BC₃²²⁺ as a rectangle: a two-sided bound from Temple's inequality, with the next level bounded by Sturmians

An electron moves around these fixed nuclei, with positions (x, y, z) in bohr:
  1: charge 5 at (0.11, 0.078, 0)
  2: charge 6 at (0.11, −0.062, 0)
  3: charge 6 at (−0.086, 0.078, 0)
  4: charge 6 at (−0.086, −0.062, 0)
E is the ground-state energy. In atomic units, without the constant repulsion between the nuclei, H = −∇²/2 + V, where V is the sum over the nuclei of −(charge)/(distance from the nucleus). Write Δ for ∇².
A variational calculation with many Gaussians gives E ≈ −114.80 (computed). It guides the search, but the proof does not rely on it. The task is to bound E from both sides, without a basis set. Proved bounds are rounded outwards at each step, and the window comes from the printed bounds.

Let E₁ be the next level among states that are even in z, as the lowest one is. On these states (H − E)(H − E₁) ≥ 0, as no level lies between. For a trial state with mean ⟨H⟩ < E₁ and variance σ² = ⟨H²⟩ − ⟨H⟩², that gives
  ⟨H⟩ − σ²/(E₁ − ⟨H⟩) ≤ E ≤ ⟨H⟩ (Temple's inequality).
E₁ may be replaced by a proved lower bound that is still above ⟨H⟩, but not by a variational estimate, which is too high. So first bound E₁ from below.

Let T = (k² − ∇²)/2. By the Birman–Schwinger principle, H has as many levels below −k²/2 as −kT⁻¹V has eigenvalues above k. For one nucleus of charge Z, that operator's eigenvalues are Z/n, and its eigenfunctions are the Sturmians of shell n, which are hydrogen-like orbitals that all have the exponent k. Keep the shells n ≤ N on each nucleus, and raise its other eigenvalues to Z/(N + 1). In the inner product ⟨f|T|g⟩, that gives
  −kT⁻¹V ≤ C + F,
where the number C is the sum of Z/(N + 1) over the nuclei, and F is the sum of Z(1/n − 1/(N + 1)) times the projection on each shell that is kept. F has finite rank, so its eigenvalues are those of a small matrix of the Sturmians' overlaps. These are polynomials times exponentials, such as (1 + kR) exp(−kR) for two 1s Sturmians a distance R apart. If C plus F's second largest eigenvalue on these states is at most k, then E₁ ≥ −k²/2. Here are the smallest such k, rounded up, as shells are added:
  N | size of the matrix | C | k | F's two largest eigenvalues | −k²/2, rounded down
  1 | 4 | 11.500 | 14.5 | 5.078, 2.987 | −106
  2 | 16 | 7.667 | 12.4 | 8.896, 4.690 | −77
  3 | 40 | 5.750 | 12.1 | 10.857, 6.274 | −74
At k = 12.1, the condition was verified in interval arithmetic, which proves E₁ ≥ −74.

Terms that are alike share a coefficient, and are written as sums:
  Σ is over all the nuclei
  Σ_A is over nucleus 1
  Σ_C is over nucleus 3
  Σ_D is over nucleus 4
  Σ_K is over the pair (1, 2), 0.14 apart
  Σ_M is over the pair (1, 3), 0.20 apart
  Σ_O is over the pair (1, 4), 0.24 apart
  Σ_P is over the pair (2, 3), 0.24 apart
Inside a sum, a is the electron's distance from the first nucleus and b from the second. So |∇a| = 1 and Δa = 2/a, and c = ∇a·∇b is the cosine of the angle between the directions to the two nuclei. Also r² = x² + y² + z².

Now take ψ = P, with P a combination of Slater-like functions, so that Hψ = VP − ΔP/2. The variance is the mean square of Hψ/ψ − ⟨H⟩, the deviation of the local energy. The tables of regions show where that is large, but do not steer the search. Each round scans a fixed list of functions, with exponents and constants sized from the variational calculation, skipping any that are nearly combinations of those in use. Of the candidates that do not raise ⟨H⟩ too far, it keeps the one that gives the least σ². The others shown are sampled afterwards, favouring a low σ² or ⟨H⟩ but leaving out near-ties with the one kept. These rounds are only computed, and the last state is then treated rigorously.

Using the computed E, draw an exponent at random near 0.9√(−2E), and round it. Start with equal orbitals on all the nuclei, P = Σ(exp(−14a)).
Then ⟨H⟩ ≈ −110 and σ² ≈ 3900. Temple's correction is about 3900/36 ≈ 110.

Round 1. The variance comes from these regions:
  region | probability | share of σ² | mean deviation there
  within 0.05 of nucleus 1 | 4% | 29% | 110
  within 0.05 of nucleus 2 | 3% | 19% | 80
  within 0.05 of nucleus 3 | 4% | 19% | 80
  within 0.05 of nucleus 4 | 4% | 19% | 80
  in between | 80% | 14% | −15
  over 0.2 from every nucleus | 5% | under 0.5% | −11
Some of the candidates have these Laplacians:
  f = Σ_K(exp(−14a)/(0.1 + b)), Δf = Σ_K((−28/(a(0.1 + b)) + 196/(0.1 + b) − 2/(b(0.1 + b)²) + 28c/(0.1 + b)² + 2/(0.1 + b)³) exp(−14a)).
  f = exp(−14√(0.02 + r²)), Δf = (196r²/(0.02 + r²) + 14r²/((0.02 + r²)√(0.02 + r²)) − 42/√(0.02 + r²)) exp(−14√(0.02 + r²)).
  f = Σ_P((a + b)² exp(−7a − 7b)), Δf = Σ_P((4(a + b)/a − 14(a + b)²/a + 4(a + b)/b − 14(a + b)²/b + 4(1 + c) − 56(1 + c)(a + b) + 98(1 + c)(a + b)²) exp(−7a − 7b)).
  f = Σ_M(b² exp(−14a)), Δf = Σ_M((6 − 28b²/a + 196b² − 56bc) exp(−14a)).
  f = Σ_C(exp(−14a)/(0.1 + a)), Δf = Σ_C((−28/(a(0.1 + a)) + 196/(0.1 + a) − 2/(a(0.1 + a)²) + 28/(0.1 + a)² + 2/(0.1 + a)³) exp(−14a)).
  f = z² exp(−14√(0.05 + r²))/(0.05 + r²), Δf = (2/(0.05 + r²) − 98z²/((0.05 + r²)√(0.05 + r²)) − 14z²/(0.05 + r²)² + 196r²z²/(0.05 + r²)² + 70r²z²/((0.05 + r²)²√(0.05 + r²)) + 8r²z²/(0.05 + r²)³) exp(−14√(0.05 + r²)).
With the coefficients that minimize σ² for each of the 90 candidates, the results include:
  function | its coefficient | ⟨H⟩ | σ²
  Σ_K(exp(−14a)/(0.1 + b)) | −0.097 | −110.21 | 3640
  exp(−14√(0.02 + r²)) | 12 | −114.52 | 136
  Σ_P((a + b)² exp(−7a − 7b)) | 53 | −105.91 | 830
  Σ_M(b² exp(−14a)) | no gain (meaning under about 1%)
  Σ_C(exp(−14a)/(0.1 + a)) | −0.033 | −109.97 | 3500
  z² exp(−14√(0.05 + r²))/(0.05 + r²) | 42 | −107.46 | 3090
Keep exp(−14√(0.02 + r²)). Rounded, P = Σ(exp(−14a)) + 12 exp(−14√(0.02 + r²)).
Then ⟨H⟩ ≈ −114.5 and σ² ≈ 140. Temple's correction is about 140/41 ≈ 3.4.

Round 2. The variance comes from these regions:
  region | probability | share of σ² | mean deviation there
  within 0.05 of nucleus 1 | 2% | 24% | 12
  within 0.05 of nucleus 2 | 2% | 7% | −13
  within 0.05 of nucleus 3 | 3% | 7% | −15
  within 0.05 of nucleus 4 | 3% | 6% | −15
  in between | 83% | 56% | 1
  over 0.2 from every nucleus | 7% | under 0.5% | 2.1
Some of the candidates have these Laplacians:
  f = x² exp(−14√(0.02 + r²))/(0.02 + r²), Δf = (2/(0.02 + r²) − 98x²/((0.02 + r²)√(0.02 + r²)) − 14x²/(0.02 + r²)² + 196r²x²/(0.02 + r²)² + 70r²x²/((0.02 + r²)²√(0.02 + r²)) + 8r²x²/(0.02 + r²)³) exp(−14√(0.02 + r²)).
  f = Σ_A(exp(−14a)), Δf = Σ_A((196 − 28/a) exp(−14a)).
  f = Σ_A(a exp(−14a)), Δf = Σ_A((2/a − 56 + 196a) exp(−14a)).
  f = Σ_D(a exp(−40a)), Δf = Σ_D((2/a − 160 + 1600a) exp(−40a)).
With the coefficients that minimize σ² for each of the 89 candidates, the results include:
  function | its coefficient | ⟨H⟩ | σ²
  x² exp(−14√(0.02 + r²))/(0.02 + r²) | 6.6 | −114.64 | 65.4
  Σ_A(exp(−14a)) | −0.29 | −114.55 | 109
  Σ_A(a exp(−14a)) | 4.2 | −114.48 | 89.2
  Σ_D(a exp(−40a)) | 1.6 | −114.53 | 133
  Σ_C(exp(−14a)/(0.1 + a)) | no gain
Keep x² exp(−14√(0.02 + r²))/(0.02 + r²). Rounded, P = Σ(exp(−14a)) + 12 exp(−14√(0.02 + r²)) + 7x² exp(−14√(0.02 + r²))/(0.02 + r²).
Then ⟨H⟩ ≈ −114.6 and σ² ≈ 66. Temple's correction is about 66/41 ≈ 1.6.

Round 3. The variance comes from these regions:
  region | probability | share of σ² | mean deviation there
  within 0.05 of nucleus 1 | 2% | 31% | 13
  within 0.05 of nucleus 2 | 2% | 6% | −10
  within 0.05 of nucleus 3 | 3% | 11% | −14
  within 0.05 of nucleus 4 | 3% | 11% | −12
  in between | 83% | 40% | 1
  over 0.2 from every nucleus | 7% | 1% | 1.8
Some of the candidates have these Laplacians:
  f = Σ_A(a³ exp(−14a)), Δf = Σ_A((12a − 112a² + 196a³) exp(−14a)).
  f = Σ_M((a − b) exp(−14a)), Δf = Σ_M((2/a − 2/b − 56 + 28b/a + 196a − 196b + 28c) exp(−14a)).
  f = Σ_K((b − a) exp(−14b)), Δf = Σ_K((−2/a + 2/b − 56 + 28a/b − 196a + 196b + 28c) exp(−14b)).
  f = Σ_O((a² − b²) exp(−40a)), Δf = Σ_O((−240a + 80b²/a + 1600a² − 1600b² + 160bc) exp(−40a)).
  f = Σ_M((b² − a²) exp(−40b)), Δf = Σ_M((80a²/b − 240b − 1600a² + 160ac + 1600b²) exp(−40b)).
  f = Σ_D(a³ exp(−14a)), Δf = Σ_D((12a − 112a² + 196a³) exp(−14a)).
With the coefficients that minimize σ² for each of the 88 candidates, the results include:
  function | its coefficient | ⟨H⟩ | σ²
  Σ_A(a³ exp(−14a)) | no gain
  Σ_M((a − b) exp(−14a)) | 1.2 | −114.71 | 35.0
  Σ_K((b − a) exp(−14b)) | no gain
  Σ_O((a² − b²) exp(−40a)) | 2.3 | −114.69 | 38.9
  Σ_M((b² − a²) exp(−40b)) | no gain
  Σ_D(a³ exp(−14a)) | no gain
Keep Σ_M((a − b) exp(−14a)). Rounded, P = Σ(exp(−14a)) + 10 exp(−14√(0.02 + r²)) + 5.9x² exp(−14√(0.02 + r²))/(0.02 + r²) + 1.23 Σ_M((a − b) exp(−14a)).
Then ⟨H⟩ ≈ −114.71 and σ² ≈ 36. Temple's correction is about 36/41 ≈ 0.88.
In one more round, the best candidate cuts σ² by less than 13%, so stop here.

For the last state kept, integration with interval arithmetic on boxes, with separate bounds at the nuclei and far away, gives −114.760 ≤ ⟨H⟩ ≤ −114.653 and σ² ≤ 36.5. Temple's correction is at most 36.5/40.6 ≤ 0.900, which proves −115.660 ≤ E ≤ −114.653, a window of 1.0.